A sum of squares for a Heisenberg magnet on a graph of eight sites and eight bonds

Site i has spin sᵢ and spin vector Sᵢ (ħ = 1). Enclose the lowest eigenvalue E₀ of
  (a) H = 2S₁·S₂ + S₂·S₃ + S₂·S₄ + 2S₃·S₅ + S₃·S₆ + S₄·S₆ + 2S₄·S₇ + 2S₆·S₈, with all spins 1/2
  (b) H = S₁·S₂ + S₂·S₃ + S₂·S₄ + S₃·S₅ + S₃·S₆ + S₄·S₆ + S₄·S₇ + S₆·S₈, with all spins 1/2
  (c) H = 2S₁·S₂ + 3S₂·S₃ + 3S₂·S₄ + 2S₃·S₅ + 3S₃·S₆ + 3S₄·S₆ + 2S₄·S₇ + 2S₆·S₈, with all spins 1/2

Bounds are rounded outwards (lower ones down, upper ones up). Percentages come from the rounded numbers as printed.

(a) The aim is to write the energy as a constant plus squares A†A, whose means cannot be negative. Write [i j] for 4Sᵢ·Sⱼ. For spins ½, [i j]² = 3 − 2[i j] and [i j][j k] + [j k][i j] = 2[i k]. H is unchanged by the site permutations (1 5 8 7)(2 3 6 4) and (1 8)(2 6). Average the ground state over the group that these generate, and write ≃ between operators that then have equal means. Let K = 4H ≃ 8[1 2] + 4[2 3], and take
  A₁ = [3 6] + 2[5 6]
    A₁² = 15 − 2[3 6] + 4[3 5] − 8[5 6] ≃ 15 − 2[2 3] + 4[1 2] − 8[1 3]
  A₂ = 12 + 4[1 2] + [2 3] + [2 4]
    A₂² = 198 + 64[1 2] + 22[2 3] + 22[2 4] + 8[1 3] + 8[1 4] + 2[3 4] ≃ 198 + 64[1 2] + 44[2 3] + 16[1 3] + 2[2 6]
Let W = 2A₁² + A₂², and compare it with the energy term by term:
operator | coefficient in W | in 10K
[1 2] | 2·4 + 64 = 72 | 80
[2 3] | 2·(−2) + 44 = 40 | 40
[1 3] | 2·(−8) + 16 = 0 | 0
[2 6] | 2 | 0
1 | 2·15 + 198 = 228 | 0
So 10K ≃ W − 228 + 8[1 2] − 2[2 6]. As ⟨W⟩ ≥ 0 and each bracket is −3 or 1, 4E₀ ≥ (−228 − 24 − 2)/10 = −127/5 = −25.4.

For an upper bound, take a + 5b, where a = (1,2)(3,5)(4,6)(7,8), b = (1,2)(3,5)(4,7)(6,8) are products of singlets (↑↓ − ↓↑)/√2. Between two of them, Sᵢ·Sⱼ is −3/4 or 3/4 times the overlap if their bonds link i to j in an odd or even number of steps, and otherwise 0. So
  ⟨a|H|a⟩ = (3/4)(−2 − 2 − 1) = −15/4
  ⟨a|b⟩ = 1/2, ⟨a|H|b⟩ = (3/8)(−2 − 2 − 1 − 2 − 2) = −27/8
  ⟨b|H|b⟩ = (3/4)(−2 − 2 − 2 − 2) = −6
and ⟨H⟩ = [−15/4 + 10·(−27/8) + 25·(−6)]/[1 + 10·(1/2) + 25] = −375/62 ≤ −6.0483.

Hence −6.35 ≤ E₀ ≤ −6.0483, a gap of 5.0% of the trial energy's depth below the spectrum's mean (at 0). Numerically (uncertified) E₀ ≈ −6.2129, so the upper bound has 55% of the slack.

(b) Average as before. Let K = 4H ≃ 4[1 2] + 4[2 3], and take
  A₁ = 2[3 6] + 5[3 8]
    A₁² = 87 − 8[3 6] + 20[6 8] − 50[3 8] ≃ 87 − 8[2 3] + 20[1 2] − 50[1 3]
  A₂ = 7 + 2[1 2] + [2 3] + [2 4]
    A₂² = 67 + 20[1 2] + 12[2 3] + 12[2 4] + 4[1 3] + 4[1 4] + 2[3 4] ≃ 67 + 20[1 2] + 24[2 3] + 8[1 3] + 2[2 6]
Let W = A₁² + 7A₂²:
operator | in W | in 40K
[1 2] | 20 + 7·20 = 160 | 160
[2 3] | −8 + 7·24 = 160 | 160
[1 3] | −50 + 7·8 = 6 | 0
[2 6] | 7·2 = 14 | 0
1 | 87 + 7·67 = 556 | 0
So 40K ≃ W − 556 − 6[1 3] − 14[2 6]. Thus 4E₀ ≥ (−556 − 6 − 14)/40 = −72/5 = −14.4.

For an upper bound, take a + 2b + c − d, where a = (1,2)(3,5)(4,6)(7,8), b = (1,2)(3,5)(4,7)(6,8), c = (1,2)(3,6)(4,7)(5,8), d = (1,5)(2,3)(4,7)(6,8). So
  ⟨a|H|a⟩ = (3/4)(−1 − 1 − 1) = −9/4
  ⟨a|b⟩ = 1/2, ⟨a|H|b⟩ = (3/8)(−1 − 1 − 1 − 1 − 1) = −15/8
  ⟨a|c⟩ = 1/4, ⟨a|H|c⟩ = (3/16)(−1 − 1 − 1 − 1 − 1 − 1) = −9/8
  ⟨a|d⟩ = −1/4, ⟨a|H|d⟩ = (−3/16)(−1 − 1 − 1 − 1 − 1 − 1) = 9/8
  ⟨b|H|b⟩ = (3/4)(−1 − 1 − 1 − 1) = −3
  ⟨b|c⟩ = 1/2, ⟨b|H|c⟩ = (3/8)(−1 − 1 − 1 − 1 − 1) = −15/8
  ⟨b|d⟩ = −1/2, ⟨b|H|d⟩ = (−3/8)(−1 − 1 − 1 − 1 − 1) = 15/8
  ⟨c|H|c⟩ = (3/4)(−1 − 1 − 1) = −9/4
  ⟨c|d⟩ = −1/4, ⟨c|H|d⟩ = (−3/16)(−1 − 1 − 1 − 1 − 1 − 1) = 9/8
  ⟨d|H|d⟩ = (3/4)(−1 − 1 − 1) = −9/4
and ⟨H⟩ = [−9/4 + 4·(−15/8) + 2·(−9/8) − 2·(9/8) + 4·(−3) + 4·(−15/8) − 4·(15/8) − 9/4 − 2·(9/8) − 9/4]/[1 + 4·(1/2) + 2·(1/4) − 2·(−1/4) + 4 + 4·(1/2) − 4·(−1/2) + 1 − 2·(−1/4) + 1] = −96/29 ≤ −3.3103.

Hence −3.6 ≤ E₀ ≤ −3.3103, a gap of 8.8% of the trial energy's depth below the spectrum's mean (at 0). Numerically E₀ ≈ −3.4672, so the upper bound has 54% of the slack.

(c) Average as before. Let K = 4H ≃ 8[1 2] + 12[2 3], and take
  A₁ = 11 + 2[2 4] + 2[4 6] + 3[4 7]
    A₁² = 172 + 36[2 4] + 36[4 6] + 48[4 7] + 8[2 6] + 12[2 7] + 12[6 7] ≃ 172 + 72[2 3] + 48[1 2] + 8[2 6] + 24[1 3]
Let W = A₁²:
operator | in W | in 6K
[1 2] | 48 | 48
[2 3] | 72 | 72
[2 6] | 8 | 0
[1 3] | 24 | 0
1 | 172 | 0
So 6K ≃ W − 172 − 8[2 6] − 24[1 3]. Thus 4E₀ ≥ (−172 − 8 − 24)/6 = −34.

For an upper bound, take a + b − c − d, where a = (1,2)(3,5)(4,6)(7,8), b = (1,2)(3,5)(4,7)(6,8), c = (1,5)(2,4)(3,6)(7,8), d = (1,5)(2,3)(4,7)(6,8). So
  ⟨a|H|a⟩ = (3/4)(−2 − 2 − 3) = −21/4
  ⟨a|b⟩ = 1/2, ⟨a|H|b⟩ = (3/8)(−2 − 2 − 3 − 2 − 2) = −33/8
  ⟨a|c⟩ = −1/4, ⟨a|H|c⟩ = (−3/16)(−2 − 3 − 3 − 2 − 3 − 3) = 3
  ⟨a|d⟩ = −1/4, ⟨a|H|d⟩ = (−3/16)(−2 − 3 − 2 − 3 − 2 − 2) = 21/8
  ⟨b|H|b⟩ = (3/4)(−2 − 2 − 2 − 2) = −6
  ⟨b|c⟩ = −1/8, ⟨b|H|c⟩ = (−3/32)(−2 − 3 − 3 − 2 − 3 − 3 − 2 − 2) = 15/8
  ⟨b|d⟩ = −1/2, ⟨b|H|d⟩ = (−3/8)(−2 − 3 − 2 − 2 − 2) = 33/8
  ⟨c|H|c⟩ = (3/4)(−3 − 3) = −9/2
  ⟨c|d⟩ = 1/4, ⟨c|H|d⟩ = (3/16)(−3 − 3 − 3 − 3 − 2 − 2) = −3
  ⟨d|H|d⟩ = (3/4)(−3 − 2 − 2) = −21/4
and ⟨H⟩ = [−21/4 + 2·(−33/8) − 2·3 − 2·(21/8) − 6 − 2·(15/8) − 2·(33/8) − 9/2 + 2·(−3) − 21/4]/[1 + 2·(1/2) − 2·(−1/4) − 2·(−1/4) + 1 − 2·(−1/8) − 2·(−1/2) + 1 + 2·(1/4) + 1] = −234/31 ≤ −7.5483.

Hence −8.5 ≤ E₀ ≤ −7.5483, a gap of 13% of the trial energy's depth below the spectrum's mean (at 0). Numerically E₀ ≈ −8.1348, so the upper bound has 62% of the slack.